One electron in H₄³⁺, with neighbouring nuclei 1.65 bohr apart

Nuclei of charges 1, 1, 1 and 1 are fixed in order round a square of side 1.65 bohr. In atomic units and in the continuum, an electron has h = −∇²/2 − Σ Zₖ/rₖ. Bound its lowest level E.

Final and intermediate bounds are rounded outwards (lower ones down, upper ones up), with their coefficients and those of P rounded in the safe direction and distances between nuclei down. Gaps come from the printed bounds.

1. The united atom. With kinetic shares 1/4, 1/4, 1/4, 1/4, h is an average of atoms of charge 4, so E ≥ −4²/2 = −8.

2. One function on each nucleus. With K = (κ² − ∇²)/2, each 1/rₖ is K/κ on e^(−κrₖ) and at most K/(2κ) on its K-orthogonal complement (Coulomb Sturmians). In K's inner product their normalized overlap is S = (1 + κd)e^(−κd) at distance d. So h's nth level is at least −κ²/2 if Σ Zₖ + λₙ ≤ 2κ, where λₙ is the nth largest eigenvalue of SₖₗZₗ.
At κ = 2.59, S is at most 0.0735 (d = 1.65) and 0.0168 (d = 1.65√2), and λ₁ is at most the largest row sum:
nuclei 1, 2, 3 and 4: 1 + 2·0.0735 + 0.0168 ≤ 1.164
As 4 + 1.164 ≤ 2·2.59, E ≥ −2.59²/2 ≥ −3.355.

3. Sharing between pairs of nuclei. Take a charge 1 from each end of 1–3, 2–4, and share the kinetic energy in proportion to charge. That makes h an average of diatomics h′ with charges 2 and 2. Rounding a length down only lowers the lowest level of h′ (Lieb and Simon). Let R be a diatomic's length, and r₁ and r₂ the distances to its ends. Put ξ = (r₁ + r₂)/R, η = (r₂ − r₁)/R, x = η² and ψ = (ξ + c)^σ·e^(−pξ)P(x), with σ = 4R/(2p) − 1. Then h′ψ/ψ + 2p²/R² = (GP/P − f)/(2r₁r₂), where y = 1/(ξ + c),
f = σ[2pc + σ + 1 − 2(p(c² − 1) + cσ)y + (σ − 1)(c² − 1)y²] and GP = (1 − x)(p²P − 2P′ − 4xP″) + 4xP′.
By Barta's inequality, P > 0 and GP ≥ P·max f prove that h′ is at least −2p²/R². P comes from the power series, and a polynomial is nonnegative on [0, 1] if its coefficients' running sums are.
R = 2.33, p = 2.86: σ = 9.32/5.72 − 1 ≈ 0.62937, and c = 0.9 gives f ≤ 4.266 − 0.028y + 0.045y² ≤ 4.266 for 0 < y ≤ 1/1.9. P = 1 + 1.95x + 0.93x² + 0.2x³ has GP − 4.266P = 0.0136 − 0.00808x + 0.289428x² + 1.575692x³ − 1.63592x⁴, with running sums 0.0136, 0.00552, 0.294948, 1.87064, 0.23472. So h′ ≥ −2·2.86²/2.33² ≥ −3.014.
Hence E ≥ −3.014.

4. A trial state. Put (3 + 3s + s²)e^(−s) at the centre of charge, with s = 2.1r. Its kinetic energy is (3/22)·2.1², and its potential is 2.1·v(s), with v = 1/s − (1/s + 148/99 + 98s/99 + 4s²/11 + 2s³/27 + 2s⁴/297)e^(−2s).
Charge 4 at distance 1.65√(1/2): s ≤ 2.4502 and v ≥ 0.34974.
So E ≤ (3/22)·2.1² − 2.1·(4·0.34974) ≤ −2.336.

Result: −3.014 ≤ E ≤ −2.336. Relative to the trial state's total binding, 2.336, the gaps are 242% (united atom), 43.6% (Sturmians) and 29.0% (pairs of nuclei). A Gaussian basis gives −2.455 (uncertified), 0.559 above the lower bound and 0.119 below the upper. The nuclei repel by 4/1.65 + 2/(1.65√2) ≥ 3.281, so the total is at least 0.267, above the −1/2 of separated nuclei.

Second case. Nuclei of charges 1, 1, 1 and 1 are fixed in order round a square of side 2 bohr.

1. The united atom. As in the last case.

2. One function on each nucleus.
At κ = 2.55, S is at most 0.0372 (d = 2) and 0.0061 (d = 2√2), and λ₁ is at most the largest row sum:
nuclei 1, 2, 3 and 4: 1 + 2·0.0372 + 0.0061 ≤ 1.081
As 4 + 1.081 ≤ 2·2.55, E ≥ −2.55²/2 ≥ −3.252.

3. Sharing between pairs of nuclei. Take a charge 1 from each end of 1–3, 2–4, and share the kinetic energy in proportion to charge. That makes h an average of diatomics h′ with charges 2 and 2. Rounding a length down only lowers the lowest level of h′ (Lieb and Simon).
R = 2.82, p = 3.33: σ = 11.28/6.66 − 1 ≈ 0.69369, and c = 0.9 gives f ≤ 5.333 + 0.012y + 0.041y² ≤ 5.351 for 0 < y ≤ 1/1.9. P = 1 + 2.86x + 1.87x² + 0.54x³ + 0.09x⁴ has GP − 5.351P = 0.0179 + 0.041494x + 0.215619x² + 0.002223x³ + 1.008405x⁴ − 0.998001x⁵, with running sums 0.0179, 0.059394, 0.275013, 0.277236, 1.285641, 0.28764. So h′ ≥ −2·3.33²/2.82² ≥ −2.789.
Hence E ≥ −2.789.

4. A trial state. Put (3 + 3s + s²)e^(−s) at the centre of charge, with s = 1.9r. Its kinetic energy is (3/22)·1.9², and its potential is 1.9·v(s), with v = 1/s − (1/s + 148/99 + 98s/99 + 4s²/11 + 2s³/27 + 2s⁴/297)e^(−2s).
Charge 4 at distance 2√(1/2): s ≤ 2.6871 and v ≥ 0.33071.
So E ≤ (3/22)·1.9² − 1.9·(4·0.33071) ≤ −2.021.

Result: −2.789 ≤ E ≤ −2.021. Relative to the trial state's total binding, 2.021, the gaps are 296% (united atom), 60.9% (Sturmians) and 38.0% (pairs of nuclei). A Gaussian basis gives −2.144 (uncertified). The nuclei repel by 4/2 + 2/(2√2) ≥ 2.707, so the total is at least −0.082, above the −1/2 of separated nuclei.

Third case. Nuclei of charges 1, 1, 1 and 1 are fixed in order round a square of side 3 bohr.

1. The united atom. As in the last case.

2. One function on each nucleus.
At κ = 2.51, S is at most 0.0046 (d = 3) and 0.0003 (d = 3√2), and λ₁ is at most the largest row sum:
nuclei 1, 2, 3 and 4: 1 + 2·0.0046 + 0.0003 ≤ 1.010
As 4 + 1.010 ≤ 2·2.51, E ≥ −2.51²/2 ≥ −3.151.

3. A ball around each nucleus. For any vector field F, −∇² ≥ div F − F². Take F outward, of size Z(1 − x²) with x = r/a, in disjoint balls of radius a, and zero outside. In a ball that leaves the potential −W, with W ≤ Z²(1 − x²)²/2 + 2Zx/a + Σ Zₖ/(dₖ − ax), summed over the other nuclei at distances dₖ. That sum is convex, so it lies below its chord. The resulting quartic is convex for x ≥ 0.6, and below that x² − x⁴/2 ≥ 0.82x². Outside the balls the attraction is harmonic, so it peaks on a surface, where it's below W. Hence E ≥ −max W.
Nuclei 1, 2, 3 and 4, a = 1.5: the chord runs from 2/3 + 1/4.242 ≤ 0.9025 to 2/1.5 + 1/2.742 ≤ 1.699, so
W ≤ 1.4025 + 2.130x − x² + x⁴/2 ≤ max(1.4025 + 0.6·2.130 − 0.36·0.82, 3.0325) ≤ 3.033.
So E ≥ −3.033.

4. A trial state. Put (3 + 3s + s²)e^(−s) at the centre of charge, with s = 1.4r. Its kinetic energy is (3/22)·1.4², and its potential is 1.4·v(s), with v = 1/s − (1/s + 148/99 + 98s/99 + 4s²/11 + 2s³/27 + 2s⁴/297)e^(−2s).
Charge 4 at distance 3√(1/2): s ≤ 2.9699 and v ≥ 0.30921.
So E ≤ (3/22)·1.4² − 1.4·(4·0.30921) ≤ −1.464.

Result: −3.033 ≤ E ≤ −1.464. Relative to the trial state's total binding, 1.464, the gaps are 446% (united atom), 115% (Sturmians) and 107% (balls). A Gaussian basis gives −1.594 (uncertified). The nuclei repel by 4/3 + 2/(3√2) ≥ 1.804, so the total is at least −1.229, which doesn't exclude binding below −1/2.